The lowest band of a two-dimensional electron in a reversing magnetic field

H = −∂²/∂x² + (−i∂/∂y − A(x))² acts in the continuum plane. The field B = A′ is −2 for x < 0, −1 for 0 < x < 2 and 1 for x > 2, and A(0) = 0. Enclose E, the bottom of the spectrum.

Bounds are rounded outwards (lower ones down, upper ones up), and the least values of G and the parabolas' minima are rounded down. Gaps come from the printed numbers.

Here A = −2x, −x and x − 4 in turn. For ψ = e^(iky)f(x), the potential for f is (A − k)², with lowest level E(k). The commutator of the two velocities gives H ≥ −B ≥ −1. Dropping the field altogether gives 0.

From above, take f = 9 + 16x − 4x² on −0.5 < x < 4.5, and 0 elsewhere.
x | ∫f² | ∫f′² | ∫Af² | ∫A²f²
−0.5 to 0 | 214/15 | 488/3 | 221/60 | 158/105
0 to 2 | 12286/15 | 512/3 | −15262/15 | 154648/105
2 to 4.5 | 2500/3 | 1000/3 | −8125/8 | 20625/14
The best k is ⟨A⟩ ≈ −1.21765, with energy 0.4000 + 1.7685 − 1.4827, so E ≤ 0.686.

At k = −1.2, for any continuous F, expanding ∫(f′ + Ff)² ≥ 0 bounds E(k) by the least of G = F′ − F² + (A + 1.2)².
x | F | G | least
below 0 | −1.58 + 1.6x | 0.5436 + 0.256x + 1.44x² | 0.532
0 to 0.25 | −1.58 + 1.56x | 0.5036 + 2.5296x − 1.4336x² | 0.503
0.25 to 0.5 | −1.45 + 1.04x | 0.3775 + 0.616x − 0.0816x² | 0.526
0.5 to 0.75 | −1.37 + 0.88x | 0.4431 + 0.0112x + 0.2256x² | 0.505
0.75 to 1 | −1.34 + 0.84x | 0.4844 − 0.1488x + 0.2944x² | 0.538
1 to 1.25 | −1.22 + 0.72x | 0.6716 − 0.6432x + 0.4816x² | 0.510
1.25 to 1.5 | −1.07 + 0.6x | 0.8951 − 1.116x + 0.64x² | 0.500
1.5 to 1.75 | −0.83 + 0.44x | 1.1911 − 1.6696x + 0.8064x² | 0.501
1.75 to 2 | −0.48 + 0.24x | 1.4496 − 2.1696x + 0.9424x² | 0.538
2 to 2.25 | −0.4 + 0.2x | 7.88 − 5.44x + 0.96x² | 0.500
2.25 to 2.5 | −0.94 + 0.44x | 7.3964 − 4.7728x + 0.8064x² | 0.504
2.5 to 2.75 | −1.34 + 0.6x | 6.6444 − 3.992x + 0.64x² | 0.506
2.75 to 3 | −1.67 + 0.72x | 5.7711 − 3.1952x + 0.4816x² | 0.519
3 to 3.25 | −1.79 + 0.76x | 5.3959 − 2.8792x + 0.4224x² | 0.500
3.25 to 3.5 | −1.92 + 0.8x | 4.9536 − 2.528x + 0.36x² | 0.515
above 3.5 | −2.27 + 0.9x | 3.5871 − 1.514x + 0.19x² | 0.571
So E(−1.2) ≥ 0.500, against an uncertified estimate of 0.601.

Outside −6 ≤ k ≤ 4, |A − k| ≥ 4 for 0 ≤ x ≤ 2. Any zero of A − k then has 2.5 magnetic lengths of uniform field on each side. Cut out with Neumann ends, that oscillator starts above 0.98|B|, and the potential is higher everywhere else, so E(k) ≥ 0.98. In between, E(k) − k² is a minimum of functions linear in k, so it's concave and lies above its chords. Fine step potentials bound E(k) at each node:
k | E(k) ≥ | parabola below E back to the last node (rounded) | its minimum
−6 | 20.254 | – | –
−2 | 1.001 | k² + 3.1868k + 3.3745 | 1.001 at −2
−1.3 | 0.601 | k² + 2.7286k + 2.4581 | 0.596 at −1.36
−1.21 | 0.600 | k² + 2.4989k + 2.1596 | 0.598 at −1.249
−1 | 0.635 | k² + 2.3767k + 2.0117 | 0.599 at −1.19
−0.7 | 0.750 | k² + 2.0833k + 1.7183 | 0.635 at −1
0 | 0.985 | k² + 1.0357k + 0.9850 | 0.716 at −0.52
1 | 0.999 | k² − 0.9860k + 0.9850 | 0.741 at 0.49
2 | 0.999 | k² − 3.0000k + 2.9990 | 0.749 at 1.50
3 | 0.999 | k² − 5.0000k + 6.9990 | 0.749 at 2.50
4 | 0.999 | k² − 7.0000k + 12.9990 | 0.749 at 3.50
The weakest stretch, −2 to −1.3, gives E ≥ 0.596.

Finite elements at k = −1.249 give E ≤ 0.599525. Adding nodes where the bound is weakest, with each E(k) bounded to five places:
nodes | weakest k | lower | gap/max abs(B) | seconds
2 | −0.04 | −16 | 8.3 | 0.9
4 | −1.39 | −1.0 | 0.80 | 2
7 | −1.54 | 0.34 | 0.13 | 2
11 | −1.36 | 0.5970 | 0.0013 | 4
15 | −1.25 | 0.599463 | 3.1e-5 | 5
With 15 nodes, the parabolas stay above the unrounded upper bound outside [−1.26, −1.21], so any minimizing k lies there.

At k = −1.249, ⟨x⟩ ≈ 2.04, ⟨(A − k)²⟩ ≈ 0.286 and E″ ≈ 1.2, and the regions hold 0.0083, 0.4788 and 0.5129 of the state (uncertified). The band dips at least 0.400 below the bulk Landau level 1.